Ground-state bootstrap of two coupled Kerr oscillators with one- and two-photon driving

Bosonic modes a and b have, with no cut-off on the number of quanta,
  H = a†²a² − 0.5(a†² + a²) + b†²b² − 3b†b − 0.5(b† + b) − 0.25(a†²b + b†a²).
Bound its lowest eigenvalue E₀ on both sides.

Bounds, including derived ones, are rounded outwards (lower ones down, upper ones up). Widths and growth factors come from the printed numbers, and keep two significant digits.

Means are taken in a ground state, averaged over a → −a and complex conjugation, so they are real. The equations of motion are
  [a, H] = 2a†a² − 0.5a†b − a†
  [b, H] = 2b†b² − 0.25a² − 3b − 0.5
Stationarity, ⟨[O, H]⟩ = 0, gives
  O = b: 2⟨b†b²⟩ − 0.25⟨a²⟩ − 3⟨b⟩ − 0.5 = 0
  O = a²: 4⟨a†a³⟩ − ⟨a†ab⟩ + 2⟨a²⟩ − 2⟨a†a⟩ − 0.5⟨b⟩ − 1 = 0
  O = b²: 4⟨b†b³⟩ − 0.5⟨a²b⟩ − 4⟨b²⟩ − ⟨b⟩ = 0
  O = b†a²: 4⟨a†b†a³⟩ − 2⟨b†²a²b⟩ + 0.25⟨a†²a²⟩ − ⟨a†b†ab⟩ + 5⟨b†a²⟩ − 2⟨a†ab⟩ + 0.5⟨a²⟩ − 0.5⟨b†b⟩ − ⟨b⟩ = 0
No operator lowers the ground energy, so ⟨O†[H, O]⟩ ≥ 0:
  O = a: −2⟨a†²a²⟩ + 0.5⟨b†a²⟩ + ⟨a²⟩ ≥ 0
  O = a†: 2⟨a†²a²⟩ − 0.5⟨b†a²⟩ − ⟨a²⟩ + 4⟨a†a⟩ ≥ 0
  O = b: −2⟨b†²b²⟩ + 0.25⟨b†a²⟩ + 3⟨b†b⟩ + 0.5⟨b⟩ ≥ 0
  O = b†: 2⟨b†²b²⟩ − 0.25⟨b†a²⟩ + ⟨b†b⟩ − 0.5⟨b⟩ − 3 ≥ 0
  O = a†a: ⟨b†a²⟩ + 2⟨a²⟩ ≥ 0
  O = a†b: 2⟨a†²b†a²b⟩ − 2⟨a†b†²ab²⟩ + 0.25⟨a†b†a³⟩ − 0.5⟨b†²a²b⟩ − ⟨b†a²b⟩ + 7⟨a†b†ab⟩ − 2⟨b†²b²⟩ + 0.25⟨b†a²⟩ + 0.5⟨a†ab⟩ + 3⟨b†b⟩ + 0.5⟨b⟩ ≥ 0

For a short certificate, H equals −5.53 + v†Gv, where the positive pivots of G's Gaussian elimination show that it is a sum of squares:
  v = (b², a², b†b, b, b†, 1), G = [0.0536, 0, 0, −0.0962, 0, 0.0806; 0, 1, 0, −0.25, 0, −0.5; 0, 0, 0.9464, 0.3337, −0.2375, −2.185; −0.0962, −0.25, 0.3337, 0.36056, −0.0806, −0.8031; 0, 0, −0.2375, −0.0806, 0.06304, 0.5406; 0.0806, −0.5, −2.185, −0.8031, 0.5406, 5.46696], pivots ≈ 0.054, 1.0, 0.95, 0.0077, 0.0022, 0.027
So E₀ ≥ −5.53.

By themselves, squares O†O with O above degree 2 add nothing, since their leading terms can't cancel. They count in the rows that impose both ⟨O†O⟩ ≥ 0 and ⟨O†[H, O]⟩ ≥ 0. The table has the least and greatest ⟨H⟩ that the constraints allow, for all O up to a degree, from exactly checked semidefinite duals. The width between them is relative to 1.24, the best upper bound's gain over the best coherent state, whose energy is about −4.201.

constraints | free moments | lower | upper | width | seconds
squares only | 21 | −5.461 | none | — | 0.03
both, degree 2 | 31 | −5.460 | −3.00 | 2.0 | 0.09
both, degree 3 | 69 | −5.44030 | −5.377 | 0.051 | 0.5
both, degree 4 | 127 | −5.43938409 | −5.4332 | 0.0050 | 5
both, degree 5 | 209 | −5.43938407 | −5.43938406 | 8.1×10⁻⁹ | 61

A trial state with 30 oscillator states a mode gives E₀ ≤ −5.43938406. With constraints left out at degree 4, each bound's distance from the opposite end of the best interval, [−5.43938407, −5.43938406], grows by the factor in brackets:

restriction | lower | upper
O above degree 2 only annihilates | −5.4457 (×2.1×10⁵) | −4.24 (×190)
O above degree 2 has at most one creation operator | −5.4411 (×57000) | −5.28 (×26)
no O above degree 2 mixes modes | −5.44028 (×30000) | −5.410 (×4.8)
⟨O†[H, O]⟩ ≥ 0 only to degree 3, stationarity kept | −5.4393875 (×110) | −5.429 (×1.7)
⟨O†O⟩ only to degree 3 | −5.43970 (×11000) | −5.415 (×3.9)

With ⟨H⟩ at most the trial state's energy, the constraints bound other means, beside uncertified values.

mean of | certified at degree 4 | an optimum with squares only
a†a | [1.21461, 1.21463] | 1.25
b†b | [2.17103, 2.17104] | 2.18
a†²a² | [0.67133, 0.67134] | 0.68
a†² + a² | [1.60710, 1.60711] | 1.60
a†b†ab | [2.58590, 2.58594] | 2.68

The best coherent state, rounded to a = 0.9 and b = 1.3, gives E₀ ≤ −4.194. On the Fock states |1, 1⟩, |1, 2⟩, |1, 3⟩, |3, 1⟩, |3, 2⟩,
  H = [−3, −0.5√2, 0, −0.5√6, 0; −0.5√2, −4, −0.5√3, −0.5√3, −0.5√6; 0, −0.5√3, −3, 0, −0.75√2; −0.5√6, −0.5√3, 0, 3, −0.5√2; 0, −0.5√6, −0.75√2, −0.5√2, 2],
and the vector (0.42, 1, 0.51, 0.19, 0.26) gives E₀ ≤ −5.23. The ratio ⟨a†²a²⟩/⟨a†a⟩² is in [0.4550, 0.4551], so the number distribution is narrower than Poisson's. The covariance of a†a and b†b is negative, in [−0.05112, −0.05101].